3-state Potts model on the bcc lattice, with J₁, J₂, J₄, J₅ and J₆

The infinite bcc lattice consists of the integer points (x, y, z) with all three coordinates even or all odd, with metric R² = x² + y² + z². Each site has one of 3 colours s, and H = Σ J δ(sᵢ, sⱼ), counting each pair once, with couplings labelled by symmetry class.

class | R² | example | pairs per site
1 | 3 | (0,0,0) to (1,1,1) | 4
2 | 4 | (0,0,0) to (2,0,0) | 3
4 | 11 | (0,0,0) to (3,1,1) | 12
5 | 12 | (0,0,0) to (2,2,2) | 4
6 | 16 | (0,0,0) to (4,0,0) | 3

Bound the ground-state energy per site, E₀, for (J₁, J₂, J₄, J₅, J₆) = (5, 5, 1, 1, −3), (3, −1, 1, 1, −1) and (4, 4, 1, 3, 2).

With spatial averages P = ⟨δ(sᵢ, sⱼ)⟩, the energy per site is E = 4J₁P₁ + 3J₂P₂ + 12J₄P₄ + 4J₅P₅ + 3J₆P₆. An inequality that holds in every state of a small cluster can be averaged over all the cluster's symmetry images. That makes it a linear constraint on these moments in any configuration, periodic or not. Below, a, b, c, … are the values on a cluster's sites, in order, and brackets give the classes of their pairs. Each step adds a constraint that the last optimum violates, and minimizes E again. The steps were picked from a wider search, with the final certificate known.

For (5, 5, 1, 1, −3), E = 20P₁ + 15P₂ + 12P₄ + 4P₅ − 9P₆. Term by term, E ≥ −9 at the moments (P₁, P₂, P₄, P₅, P₆) = (0, 0, 0, 0, 1).
On the 4-site cluster a (−1,−1,−1), b (0,0,0), c (2,0,0), d (1,1,1) [ab, bd, cd in class 1; bc in 2; ac in 4; ad in 5], unit weights give ⟨Σ N²⟩ = 4 + 6P₁ + 2P₂ + 2P₄ + 2P₅ ≥ 4+1+1, or L₁ = −1 + 3P₁ + P₂ + P₄ + P₅ ≥ 0. Here N is the total weight of the sites of one colour, and 3 integers with a given sum have the least Σ N² when as equal as possible. It was −1 at the last optimum; now linear programming gives E ≥ −5 at (0, 0, 0, 1, 1).
On the tetrahedron a (3,1,−1), b (0,0,0), c (0,2,0), d (3,1,1) [ad, bc in 2; ab, ac, bd, cd in 4], unit weights give ⟨Σ N²⟩ = 4 + 4P₂ + 8P₄ ≥ 4+1+1, or L₂ = −1 + 2P₂ + 4P₄ ≥ 0. It was −1; now E ≥ −3 at (0, 0, 1/4, 3/4, 1).
On (0,0,0), (4,0,0), (1,1,1) [ac in 1; bc in 4; ab in 6], weights 1, −1, 1 give ⟨Σ N²⟩ = 3 + 2P₁ − 2P₄ − 2P₆ ≥ 1, or L₃ = 1 + P₁ − P₄ − P₆ ≥ 0. It was −1/4; now E ≥ −1 at (1/4, 0, 1/4, 0, 1).
The certificate is E + 1 = 4L₁ + 4L₂ + 8L₃ + 3P₂ + (1 − P₆), in which no term is negative. From above, a search of periodic cells suggests colour 1 where x + y + z ≡ 0 mod 4; colour 2 for 1; otherwise colour 3 (4-site cell). Per cell 4 of 16, 0 of 12, 12 of 48, 0 of 16 and 12 of 12 pairs are alike, which matches the optimum, so E₀ = −1.
Relative to the ordering energy (a uniformly random configuration’s energy minus this one’s), 14 + 1 = 15, the gap went 53%, 27%, 13%, 0, and dropping one constraint reopens it to 18% (L₁), 27% (L₂) or 13% (L₃). For general couplings the multipliers are 4J₅ on L₁, J₁ + 3J₄ − 4J₅ on L₂, 4J₁ − 12J₅ on L₃, 3J₂ + 4J₅ − 2J₁ − 6J₄ on P₂ and 12J₅ − 4J₁ − 3J₆ on (1 − P₆). Varying J₂ alone, the proof holds for J₂ ≥ 4. Below 4 the structure is beaten by colour 1 where x + y + z ≡ 0 mod 4; colour 2 for 2; otherwise colour 3 (4-site cell), with moments (0, 1/2, 0, 1/2, 1).

For (3, −1, 1, 1, −1), E = 12P₁ − 3P₂ + 12P₄ + 4P₅ − 3P₆. With L₁ to L₃, E ≥ −6 at (0, 1, 0, 0, 1).
On the tetrahedron a (1,1,−1), b (0,2,0), c (−1,−1,1), d (2,0,2) [ab in 1; ad, bc, cd in 4; ac, bd in 5], unit weights give ⟨Σ N²⟩ = 4 + 2P₁ + 6P₄ + 4P₅ ≥ 4+1+1, or L₄ = −1 + P₁ + 3P₄ + 2P₅ ≥ 0. It was −1; now E ≥ −4 at (0, 1, 0, 1/2, 1).
On the tetrahedron a (2,2,0), b (2,0,0), c (0,0,0), d (0,0,2) [ab, bc, cd in 2; da in 5], one of a = b, b = c, c = d, d ≠ a must fail. Their failure rates obey 3(1 − P₂) + (P₅) ≥ 1, or L₅ = 2 − 3P₂ + P₅ ≥ 0. It was −1/2; now E ≥ −7/2 at (0, 5/6, 0, 1/2, 1).
The certificate is E + 7/2 = (3/2)L₄ + L₅ + (21/2)P₁ + (15/2)P₄ + 3(1 − P₆). Take colour 1 where z ≡ 0 mod 4; colour 2 for 2; otherwise colour 3 (4-site cell). Per cell 0 of 16, 10 of 12, 0 of 48, 8 of 16 and 12 of 12 pairs are alike, which matches the optimum, so E₀ = −7/2.
Relative to the ordering energy, 22/3 + 7/2 = 65/6, the gap went 23%, 4.6%, 0, and dropping one constraint reopens it to 6.9% (L₄) or 4.6% (L₅). The simpler choice of colour 1 where x ≡ 0 mod 2; otherwise colour 2 (2-site cell) has moments (0, 1, 0, 1, 1), so the certificate's nonzero term is L₄ = 1, and it lies (3/2)·1 = 3/2 above the lower bound.

For (4, 4, 1, 3, 2), E = 16P₁ + 12P₂ + 12P₄ + 12P₅ + 6P₆. With L₁ to L₅, E ≥ 7 at (1/4, 0, 1/4, 0, 0).
On the tetrahedron a (−2,0,0), b (2,0,0), c (0,−2,2), d (0,2,2) [ac, ad, bc, bd in 5; ab, cd in 6], unit weights give ⟨Σ N²⟩ = 4 + 8P₅ + 4P₆ ≥ 4+1+1, or L₆ = −1 + 4P₅ + 2P₆ ≥ 0. It was −1; now E ≥ 26/3 at (1/6, 0, 1/4, 1/4, 0).
On the tetrahedron a (0,0,0), b (2,0,0), c (1,−1,1), d (1,1,1) [ac, ad, bc, bd in 1; ab, cd in 2], unit weights give ⟨Σ N²⟩ = 4 + 8P₁ + 4P₂ ≥ 4+1+1, or L₇ = −1 + 4P₁ + 2P₂ ≥ 0. It was −1/3; now E ≥ 19/2 at (1/8, 1/4, 1/8, 1/4, 0).
On the parallelogram a (1,−1,−1), b (0,0,0), c (4,0,0), d (3,1,1) [ab, cd in 1; ac, bd in 4; ad in 5; bc in 6], unit weights give ⟨Σ N²⟩ = 4 + 4P₁ + 4P₄ + 2P₅ + 2P₆ ≥ 4+1+1, or L₈ = −1 + 2P₁ + 2P₄ + P₅ + P₆ ≥ 0. It was −1/4; now E ≥ 29/3 at (1/6, 1/6, 1/6, 1/6, 1/6).
On a (−2,0,0), b (0,0,0), c (2,0,0), d (−1,1,1), e (1,1,1) [ad, bd, be, ce in 1; ab, bc, de in 2; ae, cd in 4; ac in 6], unit weights give ⟨Σ N²⟩ = 5 + 8P₁ + 6P₂ + 4P₄ + 2P₆ ≥ 4+4+1, or L₉ = −2 + 4P₁ + 3P₂ + 2P₄ + P₆ ≥ 0. It was −1/3; now E ≥ 10 at (1/4, 0, 1/4, 0, 1/2).
On a (0,−2,0), b (−2,0,0), c (2,0,0), d (0,2,0), e (−1,−1,1), f (1,−1,1), g (−1,1,1), k (1,1,1), l (0,−2,2), m (−2,0,2), o (2,0,2), p (0,2,2), with [ab] for δ(a, b), add these lines, whose means follow the arrows:
  2([ae] + [af] + [be] + [bg] + [cf] + [ck] + [dg] + [dk] + [el] + [em] + [fl] + [fo] + [gm] + [gp] + [ko] + [kp]) → 32P₁
  4([ef] + [eg] + [fk] + [gk]) → 16P₂
  2([ag] + [ak] + [bf] + [bk] + [ce] + [cg] + [de] + [df] + [eo] + [ep] + [fm] + [fp] + [gl] + [go] + [kl] + [km]) → 32P₄
  2([am] + [ao] + [bl] + [bp] + [cl] + [cp] + [dm] + [do]) → 16P₅
  3([ad] + [bc] + [lp] + [mo]) → 12P₆
  4([ek] + [fg]) − ([ab] + [ac] + [bd] + [cd] + [lm] + [lo] + [mp] + [op]) → 0, in a further class 3, with R² = 8
Over 3¹² states the least sum is 24, so L₁₀ = −6 + 8P₁ + 4P₂ + 8P₄ + 4P₅ + 3P₆ ≥ 0. It was −1/2; now E ≥ 43/4 at (1/4, 0, 5/16, 0, 1/2).
The certificate is E − 43/4 = (3/4)L₆ + L₇ + (3/2)L₁₀ + 4P₂ + 3P₅. Take colour 1 where x + y + z ≡ 0, 1, 5 mod 9; colour 2 for 3, 4, 8; otherwise colour 3 (9-site cell). Per cell 9 of 36, 0 of 27, 27 of 108, 0 of 36 and 18 of 27 pairs are alike, and the moments are (1/4, 0, 1/4, 0, 2/3), so 43/4 ≤ E₀ ≤ 11. The gap, (3/4)·(1/3) = 1/4, comes from L₆ = 1/3. The search did not close it.
Relative to the ordering energy, 58/3 − 11 = 25/3, the gap went 48%, 28%, 18%, 16%, 12%, 3.0%, and dropping one constraint widens it to 12% (L₆), 4.5% (L₇) or 12% (L₁₀). The simpler choice of colour 1 where x + y − z ≡ 0, 4 mod 8; colour 2 for 2, 3, 7; otherwise colour 3 (8-site cell) has moments (1/4, 0, 1/4, 0, 3/4), so the certificate's nonzero terms are L₆ = 1/2 and L₁₀ = 1/4, and it lies (3/4)·(1/2) + (3/2)·(1/4) = 3/4 above the lower bound.

The searches whose results were kept took 2 s.